An exciton in a polarizable monolayer in a magnetic field

The Rytova–Keldysh attraction with screening length r₀ = 25 is v = ∫₀^∞ e^(−t) dt/√(r² + 625t²). In excitonic units the relative motion in the continuum plane has H = −½∇² + V, with V = −v + 0.005r² for equal masses and zero pseudomomentum in a field B = 0.2. Enclose E, the lowest level with angular momentum m = 0.

Bounds are rounded outwards (lower ones down, upper ones up), and coefficients so as to lower each tangent and raise the parabola. Gaps and percentages come from the printed numbers.

Near 0, v ≈ 0.04 ln(28.07/r) + 0.0016r, and far out v ≈ 1/r − 625/r³. Since V ≥ −1/r, the Coulomb level with no nodes, n = 1/2, gives E ≥ −1²/(2·0.5²) = −2. V is convex in 1/r, so it lies above its tangent at r = 1.8, −0.0266 − 0.1258/r. Hence E ≥ −0.0266 − 0.1258²/(2·0.5²) ≥ −0.0583. V is concave in r², so it lies below the parabola −0.113 + 0.007148r² that touches at r = 2.9. Its frequency is ω = √0.014296, so E ≤ −0.113 + ω ≤ 0.0066.

The positive function ψ = (r + 28)^(92.4) exp(−3.348r) has
  Hψ/ψ = V − 5.604552 + 0.024/r + 311.0052/(r + 28) − 4222.68/(r + 28)².
Interval arithmetic shows that this exceeds −0.008 everywhere, so by Barta's theorem E does too.
Some values, each from the unrounded v:
r | r·v | V | tangent | parabola | Hψ/ψ
0.08 | 0.0188 | −0.235 | −1.60 | −0.113 | 0.181
0.3 | 0.0546 | −0.182 | −0.446 | −0.112 | 0.0110
0.6 | 0.0929 | −0.153 | −0.236 | −0.110 | −0.00565
1 | 0.135 | −0.130 | −0.152 | −0.106 | −0.00718
2 | 0.217 | −0.0886 | −0.0895 | −0.0844 | −0.00621
3 | 0.281 | −0.0488 | −0.0685 | −0.0487 | −0.00695
4 | 0.334 | −0.00357 | −0.0581 | 0.00137 | −0.00692
6 | 0.419 | 0.110 | −0.0476 | 0.144 | 0.00402
10 | 0.538 | 0.446 | −0.0392 | 0.602 | 0.104

Temple's E ≥ ⟨H⟩ − variance/(ρ − ⟨H⟩) needs a floor ρ under all but one level of m = 0. The tangent at r = 3.7, with n = 3/2, gives 0.1542 − 0.6369²/(2·1.5²) ≥ 0.064. Counting nodes in a staircase below V gives ρ = 0.21. The trial φ = (1 + 0.59r)exp(−0.59r) has Hφ = (0.3481 − 0.1026895r)exp(−0.59r) + Vφ, so ⟨H⟩ ≈ 0.05801667 − 0.10686143 + 0.04787896 = −0.00096580, the first term being kinetic, with variance 0.00190. Subtracting 0.00190/0.211 gives E ≥ −0.0100.

Lehmann's and Ritz's bounds from (1 + αr)exp(−αr), with a geometric sequence of α chosen afresh in each row. The moments (uncertified) are Ritz's, and the variance is that of the mixture with the highest Temple bound. Gaps are relative to the last ⟨v⟩.
functions | first α | ratio | ⟨r⟩ | ⟨v⟩ | variance | lower | upper | gap/⟨v⟩ | seconds, given the α
1 | 0.59 | – | 2.64 | 0.107 | 0.0019 | −0.0100 | −0.0009 | 0.085 | 0.06
2 | 0.75 | 1.2 | 2.57 | 0.107 | 5.2e-4 | −0.0064 | −0.0040 | 0.022 | 0.02
3 | 0.88 | 1.2 | 2.55 | 0.107 | 1.5e-4 | −0.00524 | −0.00468 | 0.0052 | 0.03
5 | 0.7 | 1.2 | 2.54 | 0.107 | 1.5e-5 | −0.004919 | −0.004854 | 6.1e-4 | 0.04
8 | 0.5 | 1.2 | 2.54 | 0.107 | 2.0e-6 | −0.0048705 | −0.0048654 | 4.8e-5 | 0.06
12 | 0.7 | 1.2 | 2.54 | 0.107 | 1.1e-7 | −0.00486639 | −0.00486591 | 4.5e-6 | 0.1
17 | 0.5 | 1.2 | 2.54 | 0.107 | 1.8e-8 | −0.004866009 | −0.004865925 | 7.9e-7 | 0.1

So −0.004866009 ≤ E ≤ −0.004865925. Half of the variance comes from r < 6.0 with one function, and from r < 0.027 with 17. Relative to ⟨v⟩, the earlier lower bounds fall short of the best upper one by 1860% (Coulomb), 50% (tangent) and 2.9% (Barta).

Some low levels:
m, level | tangent | parabola | lower | upper
0, 1 | −0.0583 | 0.0066 | −0.00487 | −0.00486
1, 1 | 0.064 | 0.1197 | 0.11443 | 0.11444
0, 2 | 0.064 | 0.2268 | 0.21423 | 0.21425
2, 1 | 0.1715 | 0.2268 | 0.22346 | 0.22347
1, 2 | 0.1715 | 0.3318 | 0.32305 | 0.32310
0, 3 | 0.1715 | 0.4353 | 0.42227 | 0.42284
So 2p lies at least 0.0997 below 2s.